Weighted clusters for the spin-1/2 ring-exchange model on the stacked breathing kagome lattice, J = (0.3, 0.8, 1), K = 0.3

Spins 1/2 sit on the infinite stacked breathing kagome lattice (identical layers directly above each other). Its 3D cell has three sites (A1 to A3), and A2(1,−1,0) is A2 shifted by (1,−1,0) cells. Each cell's nine bonds form three symmetry classes:
class 1, J₁ = 0.3: A1–A2, A1–A3, A2–A3 (in a layer, making triangles)
class 2, J₂ = 0.8: A1–A2(1,−1,0), A1–A3(0,−1,0), A2–A3(−1,0,0) (in a layer, making triangles)
class 3, J₃ = 1: A1–A1(0,0,1), A2–A2(0,0,1), A3–A3(0,0,1) (between layers, making chains)
H = Σ J Sᵢ·Sⱼ + K Σ R counts each bond once, with K = 0.3 and ħ = 1. Each cell has a term R on the rings A1–A1(0,0,1)–A2(1,−1,1)–A2(1,−1,0), A1–A1(0,0,1)–A3(0,−1,1)–A3(0,−1,0) and A2–A2(0,0,1)–A3(−1,0,1)–A3(−1,0,0). It is the cyclic permutation of the four spins plus its inverse. Bound the ground-state energy per site, e.

Bounds are rounded outwards (lower ones down, upper ones up). Unless stated otherwise, gaps and percentages come from the printed numbers.

Let c₁, c₂, c₃ be the means of ⟨S·S⟩ over each class and r that of ⟨R⟩ over the rings. Then e = 0.3 c₁ + 0.8 c₂ + c₃ + 0.3 r. One bond has S·S = −3/4, 1/4 at total spin 0, 1, with levels −0.225, 0.075 in class 1; −0.6, 0.2 in class 2; −0.75, 0.25 in class 3. R lies between −2 and 2. Term by term, e ≥ −0.225 − 2 × 0.6 − 0.75 = −2.1750.

Any state bounds e from above. These repeat a unit along the given cell vectors, perhaps with commuting or disjoint gates on top, so that interval arithmetic can evaluate them on the infinite lattice.
optimized unit | repeated by | e ≤
six unentangled spins | (1,0,0) (0,1,0) (0,0,2) | −0.3875 + 10⁻⁶
one 12-site cluster | (1,0,0) (0,1,0) (0,0,4) | −0.5452
one 12-site cluster joined by two 4-site gates | (1,0,0) (0,1,0) (0,0,4) | −0.5727

For Anderson's cluster bound, spread one cell's total couplings, 0.9 for c₁, 2.4 for c₂, 3 for c₃ and 0.9 for r, over the matching terms in a cluster, to make an operator W. Averaged over its symmetry copies, ⟨W⟩ = 3e in the ground state, so e ≥ λ/3 for its lowest eigenvalue λ. The weights can be tuned, and other terms added with weights that cancel over equivalent places, since neither changes that average. These are five of 38 clusters tried with tuned weights, each the best trade-off of bound and simplicity in its size range, except IV, picked as a weaker contrast:
I, a square with four of its 14 neighbours: A1, A1(0,0,1), A3(0,−1,1), A3(0,−1,0), A2(1,−1,0), A2(1,−1,1), A2, A3
II, a square with two of its 14 neighbours and four further sites: A1, A2, A2(0,0,1), A1(0,0,1), A3, A3(0,0,1), A1(0,1,0), A2(1,0,0), A1(0,1,1), A2(1,0,1)
III, a class-2 bond with its nine neighbours and two further sites: A1, A2(1,−1,0), A3(0,−1,0), A3, A3(1,−1,0), A2, A1(1,−1,0), A3(0,−1,1), A3(0,−1,−1), A1(0,0,1), A1(0,0,−1), A2(1,−1,1), A2(1,−1,−1)
IV, a class-1 bond with seven of its nine neighbours and four further sites: A1, A2, A3, A3(−1,0,0), A3(0,−1,0), A1(0,0,1), A1(0,0,−1), A2(0,0,1), A2(0,0,−1), A3(−1,0,1), A3(−1,0,−1), A3(0,−1,1), A3(0,−1,−1)
V, a square with six of its 14 neighbours and six further sites: A1, A1(0,0,1), A3(0,−1,1), A3(0,−1,0), A2(1,−1,0), A2(1,−1,1), A2(1,−1,−1), A2(1,−1,2), A1(0,0,−1), A1(0,0,2), A3(0,−1,−1), A3(0,−1,2), A1(1,−1,0), A3(1,−1,0), A1(1,−1,1), A3(1,−1,1)

The table has certified lower bounds on e, with the number of free weights in brackets. The gap is from a row's best bound to the best trial state's energy, relative to 0.6477, that state's depth below the infinite-temperature energy 0.075.
cluster | sites | bonds by class | equal weights | tuned weights | added pair terms | added four-site terms | gap | seconds
I | 8 | 3+6+3 | −0.7608 | −0.7495 (6) | −0.7492 (8) | −0.7487 (25) | 27% | 0.3
II | 10 | 6+6+5 | −0.9583 | −0.7425 (5) | −0.7421 (7) | −0.7379 (25) | 26% | 0.6
III | 13 | 6+9+6 | −0.7648 | −0.7115 (7) | −0.7101 (16) | not run | 21% | 2
IV | 13 | 5+6+8 | −0.9429 | −0.9196 (4) | −0.9182 (10) | not run | 53% | 0.9
V | 16 | 6+12+11 | −0.7678 | −0.6765 (11) | −0.6680 (24) | not run | 15% | 30
On V, tuned weights close 47% of the gap from −0.7678 and added pair terms 4.4%. The 10 sites of II beat the 13 of IV by 0.1803.

Number the sites of V from 1 to 16. Each row's terms share its weight evenly.
for | terms | equal weight | mean in a ground state of that W | tuned weight
c₁ | 5–13, 5–14, 6–15, 6–16 | 0.6 | −0.113 | 0.809
c₁ | 13–14, 15–16 | 0.3 | −0.187 | 0.091
c₂ | 1–4, 2–3 | 0.4 | −0.143 | 0.666
c₂ | 1–5, 2–6, 3–6, 4–5 | 0.8 | −0.112 | 1.282
c₂ | 7–9, 7–11, 8–10, 8–12 | 0.8 | −0.326 | 0.229
c₂ | 9–11, 10–12 | 0.4 | −0.016 | 0.223
c₃ | 1–2, 3–4 | 6/11 | −0.314 | 0.705
c₃ | 1–9, 2–10, 3–12, 4–11 | 12/11 | −0.254 | 0.922
c₃ | 5–6 | 3/11 | −0.362 | 0.653
c₃ | 5–7, 6–8 | 6/11 | −0.088 | 0.72
c₃ | 13–15, 14–16 | 6/11 | −0.671 | 0
r | 1–2–3–4 | 0.1 | −0.943 | 0.117
r | 1–2–6–5, 5–6–3–4 | 0.2 | −0.452 | 0.329
r | 2–10–12–3, 9–1–4–11 | 0.2 | −0.862 | 0.121
r | 2–10–8–6, 6–8–12–3, 7–5–4–11, 9–1–5–7 | 0.4 | −1.119 | 0.333
Equal weights let c₃ be −0.671 on 13–15 but −0.088 on the equivalent 5–7. Tuning gives these two terms the weights 0 and 0.36, and both means become −0.270 in a mixture of the tuned W's lowest states. For total Sᶻ = 0, 1, 2, 3, 4, W's lowest levels are −2.0296, −2.0296, −2.0246, −1.9903, −1.8826, and no other sector goes below the least of them. With these rounded weights, interval Cholesky factorization proves W ≥ −2.0297, so e ≥ −0.6766. The table's −0.6765 comes from a separate certificate, with the weights tuned to seven decimals.

That optimum still tells apart operators that the lattice makes equivalent. Added terms equalize the sets (a), (b) and (c) in turn, each the best of up to four tried, using five of the 13 further free weights.
set | added terms | mean just before its turn | weight
(a) | S·S on 5–15, 5–16, 6–13, 6–14 | 0.100 | 0.025
(a) | S·S on 7–13, 7–14, 8–15, 8–16 | 0.041 | 0.012
(a) | S·S on 13–16, 14–15 | −0.174 | −0.037
(b) | S·S on 1–8, 2–7, 3–7, 4–8 | −0.077 | −0.091
(b) | S·S on 1–12, 2–11, 3–9, 4–10 | −0.066 | −0.236
(b) | S·S on 5–10, 5–12, 6–9, 6–11 | −0.028 | 0.327
(c) | S·S on 1–10, 2–9, 3–11, 4–12 | −0.023 | −0.111
(c) | S·S on 5–8, 6–7 | 0.015 | 0.111
The 15 earlier weights are now 0.81, 0.09, 0.646, 1.244, 0.266, 0.244, 0.675, 0.955, 0.641, 0.748, −0.019, 0.127, 0.309, 0.148, 0.316. With this rounding, W ≥ −2.0147, so e ≥ −0.6716, a gain of 0.005. With unrounded weights, the three steps bring 39%, 47% and 14% of the gain. The table's −0.6680 comes from a separate certificate, with all 24 free weights tuned to seven decimals.

The best lower bound is the table's entry for V with added pair terms, whose certificate isn't printed. So −0.6680 ≤ e ≤ −0.5727, which is 0.1852 to 0.2805 below the unentangled state's −0.3875. Diagonalizing 18 sites with periods (1,0,2) (1,−1,−2) (0,1,−2) gives an uncertified −0.6153.
uncertified mean | optimum of cluster V | best trial state | difference × coefficient in e
c₁ | −0.1503 | −0.0268 | 0.0371
c₂ | −0.1574 | −0.2158 | −0.0467
c₃ | −0.2571 | −0.1623 | 0.0948
r | −0.7993 | −0.7660 | 0.0100
The last column adds up to 0.0952, which differs from cluster V's gap of 0.0953 owing to rounding.

Retuning cluster III, without added terms, at other values of K gives these bounds, beside its uncertified means:
K | e ≥ | c₁ | c₂ | c₃ | r
−0.3 | −0.8237 | −0.09 | −0.20 | −0.39 | 0.82
−0.1 | −0.6749 | −0.11 | −0.19 | −0.43 | 0.64
0.1 | −0.5907 | −0.15 | −0.14 | −0.45 | 0.13
0.5 | −0.8961 | −0.12 | −0.13 | −0.28 | −0.95
0.7 | −1.0891 | −0.12 | −0.14 | −0.26 | −0.98
1.1 | −1.4942 | −0.14 | −0.22 | −0.12 | −1.05
Used as a trial state at another K, the original ground state has energy e + (r)(K − 0.3), which can't be below that row's bound. Since e ≤ −0.5727, K = 1.1 gives r ≥ (−1.4942 + 0.5727)/0.8 ≥ −1.152 and K = 0.1 gives r ≤ (−0.5907 + 0.5727)/(−0.2) ≤ 0.090.